Is there a gap in a qutrit chain with the moves 022 ↔ 200 and 212 ↔ 221?

Each site of an infinite chain has the states |0⟩, |1⟩, |2⟩, and H = Σhᵢ, where hᵢ acts on 3 consecutive sites as P₁ + P₂ + P₃, with orthogonal projectors on
P₁: |022⟩ − |200⟩
P₂: 2|212⟩ − 3|221⟩
P₃: the span of |110⟩, |211⟩
Bound Δ, the infimum of the positive spectrum over all finite defects and domain walls between zero-energy states.

Lower bounds on the levels εₘ are rounded down.

The moves conserve the count N(1). Up to period 3, the repeating patterns on which no term acts are 0, 1, 2, 01, 02, 001, 012 and 021.

On 4 sites, h₁+h₂ splits the strings on which it acts into connected classes:
0022 0200 (and 6 more with this spectrum): [[1,−1], [−1,1]]/2, eigenvalues 0, 1
0110 (and 8 more with this spectrum): 1
0212 0221 2001: [[8,−12,0], [−12,31,−13], [0,−13,13]]/26, characteristic polynomial x(26x² − 52x + 17), eigenvalues 0, (26 − 3√26)/26, (26 + 3√26)/26
2110: 2
2121 2211: [[4,−6], [−6,22]]/13, characteristic polynomial 13x² − 26x + 4, eigenvalues (13 − 3√13)/13, (13 + 3√13)/13
2122 2212 2221: [[4,−6,0], [−6,13,−6], [0,−6,9]]/13, eigenvalues 0, 7/13, 19/13

On 5 sites, h₁+h₂+h₃ has these lowest classes:
02121 02211 20011: [[8,−12,0], [−12,57,−13], [0,−13,13]]/26, characteristic polynomial 13x³ − 39x² + 19x − 2, eigenvalues 0.148, 0.429, 2.42
02122 02212 02221 20012 20021: [[8,−12,0,0,0], [−12,39,−12,−13,0], [0,−12,31,0,−13], [0,−13,0,13,0], [0,0,−13,0,13]]/26, characteristic polynomial x(676x⁴ − 2704x³ + 3340x² − 1416x + 185), eigenvalues 0, 0.251, 0.419, 1.26, 2.07
11022 11200: [[3,−1], [−1,1]]/2, characteristic polynomial 2x² − 4x + 1, eigenvalues (2 − √2)/2, (2 + √2)/2
12121 12211: [[4,−6], [−6,22]]/13, characteristic polynomial 13x² − 26x + 4, eigenvalues (13 − 3√13)/13, (13 + 3√13)/13
21210 22110: [[4,−6], [−6,35]]/13, characteristic polynomial 13x² − 39x + 8, eigenvalues (39 − √1105)/26, (39 + √1105)/26
21212 21221 22112 22121 22211: [[8,−6,−6,0,0], [−6,13,0,−6,0], [−6,0,22,0,0], [0,−6,0,13,−6], [0,0,0,−6,22]]/13, eigenvalues 0.121, 0.637, 1.36, 1.88, …
21222 22122 22212 22221: [[4,−6,0,0], [−6,13,−6,0], [0,−6,13,−6], [0,0,−6,9]]/13, characteristic polynomial x(x − 1)(169x² − 338x + 97), eigenvalues 0, (13 − 6√2)/13, 1, (13 + 6√2)/13

Lower bounds. Let εₘ be the least nonzero level of m consecutive terms with open ends. Terms more than 2 apart commute, so their products are ≥ 0, and ‖h‖ ≤ 1. Squaring the block and adding its translates, as Knabe did, then gives Δ ≥ (mεₘ − 2²)/(m − 2), which no length below makes positive. A semidefinite program also looks for a γ for which H² − γH splits into positive m-term pieces and positive distant products, so Δ ≥ γ.
m | largest matrix | εₘ ≥ | in the class of | unknowns in the program | γ | seconds
3 | 5 | 0.1206 | 21212 | 26 | fails (≈ −0.30) | 0.08
4 | 9 | 0.0997 | 212122 | 134 | fails (≈ −0.062) | 0.2
5 | 16 | 0.0831 | 0212122 | – | not run | 0.1
6 | 28 | 0.0741 | 02121222 | – | not run | 0.4

Upper bounds. H maps a finite defect in such patterns only to other shapes and positions of it, and any positive level among these is at least Δ (z is the Bloch phase per step, tried at ±1). A search of dozens of defects for low levels gave these examples:
- …111 22 111… and …111 212 111… form a closed class, which stays in place. On it 13H = [[22,−6], [−6,17]]. Here the lowest level is 1.
- …222 1 222… only hops, in steps of 1. On it 13H = 13 − 6z − 6z⁻¹. At z = 1 this is 1/13.
- …0202 2 000… only hops, in steps of 2. On it 2H = 2 − z − z⁻¹. Its rank is 0 at z = 1 but 1 at z = −1. So a band rises continuously from zero, as about 2.0 times the squared change in wave number.

Hence Δ = 0, and no block of any length could give a positive bound.